A local average in the Ising model with couplings of both signs in a field on the martini lattice with two types of bond

The infinite martini lattice has sites A, B, C and D in each cell (x,y). With a bare letter meaning cell 0, the bonds of type 1 are the translates of A–B, A–C and B–C; those of type 2 are the translates of A–D(0,−1), B–D(−1,0) and C–D. Each site has a spin + or −, and δᵢⱼ is 1 for equal spins and 0 otherwise, while uᵢ is 1 for + and 0 for −. The Boltzmann weight has a factor (5/3)^δᵢⱼ for each bond of type 1, (1/3)^δᵢⱼ for each bond of type 2 and 2^uᵢ for each site. Up to a shift of the energy's zero, that is H = −ΣJσᵢσⱼ − hΣσᵢ with βJ₁ = 0.255, βJ₂ = −0.549 and βh = 0.347. Bound ⟨uᵢ⟩ on site B, averaged over the lattice's symmetries, in any periodic Gibbs state.

Bounds are rounded outwards (lower ones down, upper ones up), and the gaps between them come from the printed numbers.

Averaging over lattice symmetries keeps a state Gibbs. In a Gibbs state any finite set of free sites has Boltzmann probabilities given its boundary (the Dobrushin–Lanford–Ruelle equations), but the boundary's distribution is unknown. So any quantity's average lies between its least and greatest conditional mean, and terms that average to zero by symmetry may be added to it first. The tables give these conditional means, with one boundary state for each distinct row of means, and in each ⟨X⟩ is the wanted average.

Let site 0 = A be free, with the boundary 1 = B, 2 = C, 3 = D(0,−1). Take X = u₀ and Y = (u₁ + u₂)/2. By symmetry ⟨X⟩ = ⟨Y⟩.
boundary | odds +:− | X | Y | X + (5/7)(X − Y) | X + (1/5)(X − Y)
+++ | 50:27 | 50/77 | 1 | 0.399 | 0.579
++− | 50:3 | 50/53 | 1 | 0.903 | 247/265
+−+ | 2:3 | 2/5 | 1/2 | 23/70 | 0.380
+−− | 6:1 | 6/7 | 1/2 | 1.112 | 0.929
−−+ | 6:25 | 6/31 | 0 | 0.332 | 0.232
−−− | 54:25 | 54/79 | 0 | 1.172 | 0.820
X + (5/7)(X − Y) is least at +−+, so ⟨X⟩ ≥ 23/70. X + (1/5)(X − Y) is greatest at ++−, so ⟨X⟩ ≤ 247/265.

Let sites 0 = D(0,−1) and 1 = A be free, with the boundary 2 = B(1,−1), 3 = C(0,−1), 4 = B, 5 = C. Take X = u₁, Y = (u₂ + u₃ + u₄ + u₅)/4 and V = (u₂ + u₃)/2. By symmetry ⟨X⟩ = ⟨Y⟩ and ⟨X⟩ = ⟨V⟩.
boundary | odds ++:+−:−+:−− | X | Y | V | X + (112/37)(X − Y) − (12/19)(X − V) | X + (10/11)(X − Y) − (1/56)(X − V)
++++ | 100:54:1350:81 | 290/317 | 1 | 1 | 0.710798 | 0.83892
+++− | 4:6:54:9 | 58/73 | 3/4 | 1 | 1.059 | 0.8387
++−− | 12:50:162:75 | 174/299 | 1/2 | 1 | 1.094 | 0.664
+−++ | 100:54:150:9 | 250/313 | 3/4 | 1/2 | 0.758 | 0.838
+−+− | 4:6:6:1 | 10/17 | 1/2 | 1/2 | 0.800 | 0.667
+−−− | 36:150:54:25 | 18/53 | 1/4 | 1/2 | 0.712 | 0.424
−−++ | 300:162:50:3 | 70/103 | 1/2 | 0 | 0.794 | 0.831
−−+− | 36:54:6:1 | 42/97 | 1/4 | 0 | 0.713 | 0.592
−−−− | 324:1350:54:25 | 0.2156 | 0 | 0 | 0.732 | 0.408
X + (112/37)(X − Y) − (12/19)(X − V) is least at ++++, so ⟨X⟩ ≥ 0.7107. X + (10/11)(X − Y) − (1/56)(X − V) is greatest at ++++, so ⟨X⟩ ≤ 0.8390.

Using every such identity gives a linear program for the boundary states' probabilities. Each row below adds one set of free sites, which replaces any that it contains. Gaps are relative to |⟨uᵢ⟩ − 1/2|, the distance from random states, which is 0.299 at the last row's midpoint.
region added | unknowns | ⟨uᵢ⟩ ≥ | ⟨uᵢ⟩ ≤ | gap | time
each single site | 10 | 0.649 | 0.854 | 69% | 0.01 s
A, B | 10 | 0.672 | 0.839 | 56% | <0.01 s
D(0,−1), A | 16 | 0.730 | 0.829 | 33% | 0.01 s
A, B, C | 14 | 0.730 | 0.829 | 33% | <0.01 s
D(−1,0), A, B | 20 | 0.755 | 0.819 | 21% | 0.01 s
D(−1,0), A, B, C | 10 | 0.763 | 0.819 | 19% | <0.01 s
D(0,−1), A(1,−1), B(1,−1), A, B | 30 | 0.778 | 0.810 | 11% | 0.02 s
D(0,−1), A(1,−1), B(1,−1), A, B, C | 32 | 0.792 | 0.805 | 4.3% | 0.02 s
D(0,−1), A(1,−1), B(1,−1), C(1,−1), A, B, C | 20 | 0.792 | 0.805 | 4.3% | 0.01 s
A, B, C, D, A(1,0), B(1,0), A(0,1), B(0,1) | 56 | 0.792 | 0.805 | 4.3% | 0.1 s

In row 9, the range is [0.442, 0.880] from one region and its own symmetries alone, [0.774, 0.812] with identities between single sites and [0.792, 0.805] with those between pairs. With the weight (5/3)^(δᵢⱼ) changed to w^(δᵢⱼ), row 9 gives [0.707, 0.709] at w = 6/5, [0.734, 0.739] at w = 4/3, [0.877, 0.898] at w = 5/2 and [0.927, 0.949] at w = 4.